17 particles with the Yukawa repulsion exp(−2r)/r in a periodic 3D cell

17 identical classical particles lie in a periodic cell of volume 17, which is a cube. They and their images interact by v(r) = exp(−2r)/r. Enclose e₀, the least value of the energy per particle e.

Bounds, including those on the frustration, are rounded outwards (lower ones down, upper ones up). Gaps come from the printed bounds.

The edges are 2.571, 2.571, 2.571, and the wave exp(2πik·x) with indices (n₁ n₂ n₃) has k² = q/6.611, where q = n₁² + n₂² + n₃². Take Ewald's split v = s + w with s = ∫ exp(−τr²) exp(−1/τ) dτ/√(πτ) over τ > π, and let a hat denote the Fourier transform. Then e = b + ½ Σ s(r) + ½ Σ m ŵ(k). The first sum is over a particle's partners and images, averaged over particles, and the second over k ≠ 0, with m = |Σ exp(2πik·x)|²/289. The constant is b = [ŵ(0) − w(0)]/2 = 0.8401218. Both sums are nonnegative, so e₀ ≥ 0.8401.

A Bravais lattice fits if its reciprocal basis has integer indices with determinant ±17. The best found are:
basis | q | first three r (partners) | ½ Σ s | ½ Σ m ŵ | e, at most
(1 0 2) (2 −1 −2) (2 2 −1) | 5, 9, 9 | 0.968 (2), 1.015 (2), 1.026 (2) | 0.030595 | 0.032977 | 0.903694
(1 −1 −2) (2 −1 1) (2 2 −1) | 6, 6, 9 | 0.895 (2), 1.07 (2), 1.101 (2) | 0.03335 | 0.03113 | 0.9047
(1 0 2) (2 −1 −1) (1 3 0) | 5, 6, 10 | 0.828 (2), 1.059 (2), 1.162 (2) | 0.04597 | 0.04145 | 0.9276
(1 0 2) (1 2 −1) (3 −1 −1) | 5, 6, 11 | 0.815 (2), 1.111 (2), 1.181 (2) | 0.0483 | 0.0420 | 0.9305
The best of 304 numerical descents is lower by 0.016248. A particle's nearest partners average 0.12 at 0.91, 0.24 at 0.93, 0.24 at 0.97, 0.35 at 1.00, 0.24 at 1.02 and 0.47 at 1.03, and its verified energy gives e₀ ≤ 0.887446.

Following Delsarte and Yudin, move a function g(x) = Σ g_k cos(2πk·x)/17 from the first sum to the second. Both stay nonnegative if g lies below s summed over images and g_k ≥ −ŵ(k), and the bound rises by [g₀ − g(0)]/2. Linear programs find g, and Taylor bounds on boxes prove the inequality. Gaps are relative to the 0.0473 between b and the upper bound. Unused waves have g_k = 0, so their ½ Σ m ŵ is dropped, which is listed for the best trial on the same scale. The relaxed (dual) optimum can give an unused wave an impossible m ≤ −0.002, and the first with k² < 5.5 is named.
q up to | waves | lower bound | gap | dropped | violated | seconds
2 | 18 | 0.8449 | 90% | 47% | m(1 1 1) = −0.53 | 0.1
4 | 32 | 0.8559 | 67% | 46% | m(2 1 0) = −0.16 | 0.2
8 | 92 | 0.8654 | 47% | 5.6% | m(3 1 1) = −0.13 | 0.3
16 | 256 | 0.87954 | 17% | under 0.1% | m(4 1 1) = −0.17 | 0.3
24 | 484 | 0.880259 | 15% | under 0.1% | m(3 3 3) = −0.0091 | 0.9
32 | 750 | no gain | – | under 0.1% | m(4 3 3) = −0.010 | 0.4
So 0.880259 ≤ e₀ ≤ 0.887446.

Some waves of the best certificate, with m averaged over those related by symmetry (uncertified; 0 means zero within the solvers' tolerance):
indices | number | q | k | ŵ | ŵ + g_k | m, relaxed | m, trial
(1 0 0) | 6 | 1 | 0.389 | 0.570 | 0.582 | 0 | 2×10⁻⁵
(1 1 0) | 12 | 2 | 0.550 | 0.222 | 0.218 | 0 | 0.0011
(1 1 1) | 8 | 3 | 0.674 | 0.100 | 0.0873 | 0 | 0.0002
(2 0 0) | 6 | 4 | 0.778 | 0.0490 | 0.0337 | 0 | 0.00085
(2 1 0) | 24 | 5 | 0.870 | 0.0251 | 0.0111 | 0 | 0.0021
(2 1 1) | 24 | 6 | 0.953 | 0.0133 | 0.0012 | 0 | 0.025
(2 2 0) | 12 | 8 | 1.100 | 0.00394 | 0 | 0.67 | 0.62
(2 2 1) | 24 | 9 | 1.167 | 0.00220 | 0 | 0.082 | 0.037
(3 0 0) | 6 | 9 | 1.167 | 0.00220 | 0 | 0.0075 | 0.023
(3 1 0) | 24 | 10 | 1.230 | 0.00124 | 0 | 0.10 | 0.066
(3 1 1) | 24 | 11 | 1.290 | 0.000704 | 0.00044 | 0 | 0.037
Over all waves, and from unrounded values, the trial's ½ Σ (ŵ + g_k) m is 57% of the gap, with 20% from (1 1 0), and its pairs' s − g is the rest.

The infinite fcc crystal has e = 0.880170. This cell provably frustrates it, by between 8.9×10⁻⁵ and 0.0073 per particle.